Diffusion coefficient of a generalized exclusion process with up to 2 particles a site

Each site of an infinite chain holds 0 to 2 particles. Strings of adjacent sites change at these rates:
10 ⇌ 01: 2 both ways
11 ⇌ 02: 3 both ways
20 ⇌ 11: 3 both ways
21 ⇌ 12: 4 both ways
In equilibrium the sites are independent, and 0, 1, 2 have probabilities 9/13, 3/13, 1/13. Particles are conserved, so there is no gap: if nothing else is conserved, hydrodynamics predicts that a wave of small wave number k relaxes at the rate Dk². Bound the Green–Kubo coefficient D.

Bounds are rounded outwards (lower ones down, upper ones up). Percentages come from the printed bounds, and the one after “at least” is rounded down.

The density is 5/13, and the particle number's variance per site is χ = 66/169. By the Varadhan–Spohn formula, Dχ is the infimum of ΣPc(d + δG)². The sum is over the forward moves, of probability P, rate c and particle displacement d, and δG is the change in any weighted count G of local patterns. G = 0 gives Dχ ≤ (27/169)(2) + (9/169)(3) + (9/169)(3) + (3/169)(4) = 120/169, so D ≤ 20/11.

Upper bounds. Let N count a pattern, with * for any site. Scaling one count optimally removes b²/A, where b = ΣPc·d·δG and A = ΣPc·δG². For G = N(12) − N(21), the flux Pc, in units of 1/28561, splits by (d, δG) as (1, −1): 2592, (1, 0): 14016, (1, 1): 2646, (1, 2): 1026. The distinct gains from a pattern of up to 3 sites that contains no 0, alone or less its mirror image:
G | b | A | D ≤
N(12) | 81/2197 | 0.1320 | 1.792
N(112) | 243/28561 | 0.05624 | 1.815
N(122) | 81/28561 | 0.01271 | 1.817
N(12) − N(21) | 162/2197 | 0.3271 | 1.776
N(112) − N(211) | 486/28561 | 0.1064 | 1.812
N(122) − N(221) | 162/28561 | 0.02113 | 1.815

Lower bounds. Take other reversible rates a, of either sign, on the same moves, such that forward minus backward rates in a window equal h(window less its last site) − h(window less its first). Then ΣPa·δG = 0 for every G, and Cauchy–Schwarz gives Dχ ≥ (ΣPad)²/Σ(Pa²/c).
With each rule padded to 2 sites, take a = 4 for 10→01, 7 for 11→02, 7 for 20→11, 3 for 21→12. Then h = 4[1] + 7[2], where brackets test a pattern. So Dχ ≥ (243/169)²/(159/52), and D ≥ 1.731.
With each rule padded to 4 sites, take a = 7 for 0100→0010, 7 for 0101→0011, 6 for 0102→0012, 7 for 1100→1010, 7 for 1101→1011, 6 for 1102→1012, 6 for 2100→2010, 6 for 2101→2011, 5 for 2102→2012, 11 for 0110→0020, 13 for 0111→0021, 14 for 0112→0022, 10 for 1110→1020, 12 for 1111→1021, 13 for 1112→1022, 9 for 2110→2020, 11 for 2111→2021, 12 for 2112→2022, 11 for 0200→0110, 10 for 0201→0111, 9 for 0202→0112, 13 for 1200→1110, 12 for 1201→1111, 11 for 1202→1112, 14 for 2200→2110, 13 for 2201→2111, 12 for 2202→2112, 7 for 0210→0120, 11 for 0211→0121, 8 for 0212→0122, 11 for 1210→1120, 15 for 1211→1121, 12 for 1212→1122, 8 for 2210→2120, 12 for 2211→2121, 9 for 2212→2122. Then h = 7[*1*] − [*12] + 11[*2*] + 2[*21] + 3[*22] + [1*2] − 3[111] − 5[112] + 2[12*] + 2[121] − 3[122] + [2*1] + 2[2*2] − [21*] − 5[211] − 2[212] + 3[22*] − 3[221] − 5[222]. So Dχ ≥ (5400/2197)²/(997713/114244), and D ≥ 1.771.

Optimizing over all patterns, or all such rates, within a window:
sites | independent choices of a | D ≥ | D ≤ | seconds
2 | 2 | 1.731 | 1.7757 | <0.01
3 | 2 | 1.731 | 1.77440 | 0.01
4 | 8 | 1.7719 | 1.77423 | 0.2
5 | 16 | 1.7723 | 1.77420 | 0.9
6 | 54 | 1.77394 | – | 0.5

So 1.77394 ≤ D ≤ 1.77420, a width of 0.015% of the upper bound. The uncorrelated estimate G = 0 is too high by at least 2.4%. With the same rates at other densities (a on 5 sites, G on 4):
density | bound from G = 0 | D ≥ | D ≤
29/757 | 1.938 | 1.936 | 1.937
11/91 | 1.865 | 1.853 | 1.854
1 | 2.000 | 1.910 | 1.920
21/13 | 2.546 | 2.488 | 2.495